Electron capture from Be³⁺ (n = 2) into F⁸⁺ (n = 4)

An electron in ℝ³ has H = −½Δ − 9/r_A − 4/r_B in atomic units, with A and B fixed R apart. In ξ = (r_A+r_B)/R and η = (r_B−r_A)/R, the level 4dσ of FBe¹²⁺ has axial angular momentum m = 0, one node in ξ and 2 nodes in η, and 5fσ has one more in η (the names are those of the united atom). How close do their energies E come for 6 ≤ R ≤ 9?

Bounds are rounded outwards (lower ones down, upper ones up). Percentages and the tables' bounds on the gap come from the printed numbers.

A's n = 4 parabolic state with n₁ = 1, n₂ = 2 has E ≈ −81/32 − 4/R − 8/(3R²) + 32/(9R³), and B's n = 2 state with n₂ = 0 has E ≈ −2 − 9/R + 27/(4R²) − 27/(8R³). To order 1/R these uncertified curves meet at 5/(17/32) = 9.41, and with all their terms at 7.20. Their combinations have 2 + 0 = 2 or 3 nodes in η.

With E = −2p²/R², 2r_Ar_B(H−E) is the sum of X = −∂(ξ²−1)∂ + p²(ξ²−1) − 13Rξ on ξ > 1 and Y = −∂(1−η²)∂ + p²(1−η²) − 5Rη on |η| < 1. Both levels use X's second eigenvalue α, with Y's third or fourth β. Those never coincide, so 4dσ and 5fσ can't cross. As α + β grows with p and vanishes at a level, the level is above a trial energy exactly when α + β > 0 there. On Laguerre and Legendre series, X and Y are diagonal plus a sum of squares. Dropping the squares beyond a cut gives exact floors under α and β, and zeroing the coefficients beyond it gives ceilings.
At R = 7.267 and p = 9.084, 4dσ has α ≤ −51.171 and β ≤ 51.169, so α + β ≤ −0.002, and 5fσ has α ≥ −51.172 and β ≥ 51.181, so α + β ≥ 0.009. In Y, 82.52(1−η²) − 36.34η crests at η = −0.22 with the value 86.5, 35.3 above 4dσ's β ≈ 51.2, so the electron has to tunnel from B to A.

At 7.267, cuts at N Laguerre and L Legendre terms give:
N | L | 4dσ | 5fσ | apart by at least | time
3 | 7 | [−5.70, −3.11] | [−4.69, −2.64] | overlap | 10 ms
3 | 9 | [−3.41, −3.12] | [−3.14, −2.97] | overlap | 10 ms
3 | 11 | [−3.24, −3.12] | [−3.14, −3.10] | overlap | 10 ms
3 | 13 | [−3.138, −3.123] | [−3.136, −3.123] | overlap | 10 ms
4 | 15 | [−3.12545, −3.12532] | [−3.12479, −3.12468] | 0.00053 | 10 ms
5 | 17 | [−3.125336, −3.125334] | [−3.124695, −3.124693] | 0.000639 | 10 ms

From 6 to 9 the two trade places. The last column has each one's probability (uncertified) of being on B's side of the crest in Y's potential.
R | 4dσ | 5fσ | gap ≤ | on B
6 | [−3.340, −3.339] | [−3.261, −3.260] | 0.080 | >0.99, <0.01
7.25 | [−3.1276, −3.1275] | [−3.1264, −3.1263] | 0.0013 | 0.91, 0.09
7.26 | [−3.12620, −3.12619] | [−3.12544, −3.12543] | 0.00077 | 0.76, 0.24
7.267 | [−3.1253342, −3.1253341] | [−3.1246936, −3.1246935] | 0.000641 | 0.51, 0.49
7.275 | [−3.12449, −3.12448] | [−3.12372, −3.12371] | 0.00078 | 0.22, 0.78
7.29 | [−3.1231, −3.1230] | [−3.1217, −3.1216] | 0.0015 | 0.05, 0.95
9 | [−3.005, −3.004] | [−2.924, −2.923] | 0.082 | <0.01, >0.99

A table says nothing between its rows, but the product RE falls as R grows, by the virial theorem. So on a stretch [x, y] the gap is at least (y × 5fσ's floor at y − x × 4dσ's ceiling at x)/y. For instance,
on [8.77, 9], (8.77×3.017 − 9×2.924)/9 ≥ 0.0158;
on [8.58, 8.77], (8.58×3.028 − 8.77×2.947)/8.77 ≥ 0.0153;
on [8.41, 8.58], (8.41×3.039 − 8.58×2.966)/8.58 ≥ 0.0127;
on [7.26708, 7.26768], (7.26708×3.12532 − 7.26768×3.12462)/7.26768 ≥ 0.000441;
on [7.26647, 7.26708], (7.26647×3.12539 − 7.26708×3.12469)/7.26708 ≥ 0.000437;
on [7.26586, 7.26647], (7.26586×3.12546 − 7.26647×3.12476)/7.26647 ≥ 0.000437;
on [6.01, 6.16], (6.01×3.337 − 6.16×3.241)/6.16 ≥ 0.0147;
on [6, 6.01], (6×3.339 − 6.01×3.26)/6.01 ≥ 0.0734.
109 stretches prove a gap of at least 0.000400, 194 stretches (3.0 s) prove 0.000600, and 323 stretches (5.7 s) prove 0.000630. So the least gap is in [0.000630, 0.000641], which fixes it to 1.7%; its top end is 0.032% of Be³⁺'s n = 2 binding energy.

The slopes of the two series differ by 5/R² − 18.8/R³ + 20.8/R⁴ = 0.0531 at R = 7.27. With that, Landau–Zener theory (no bound) gives even odds of capture in one passage at the radial speed π(0.000641)²/(2 ln 2 × 0.0531) = 1.8×10⁻⁵.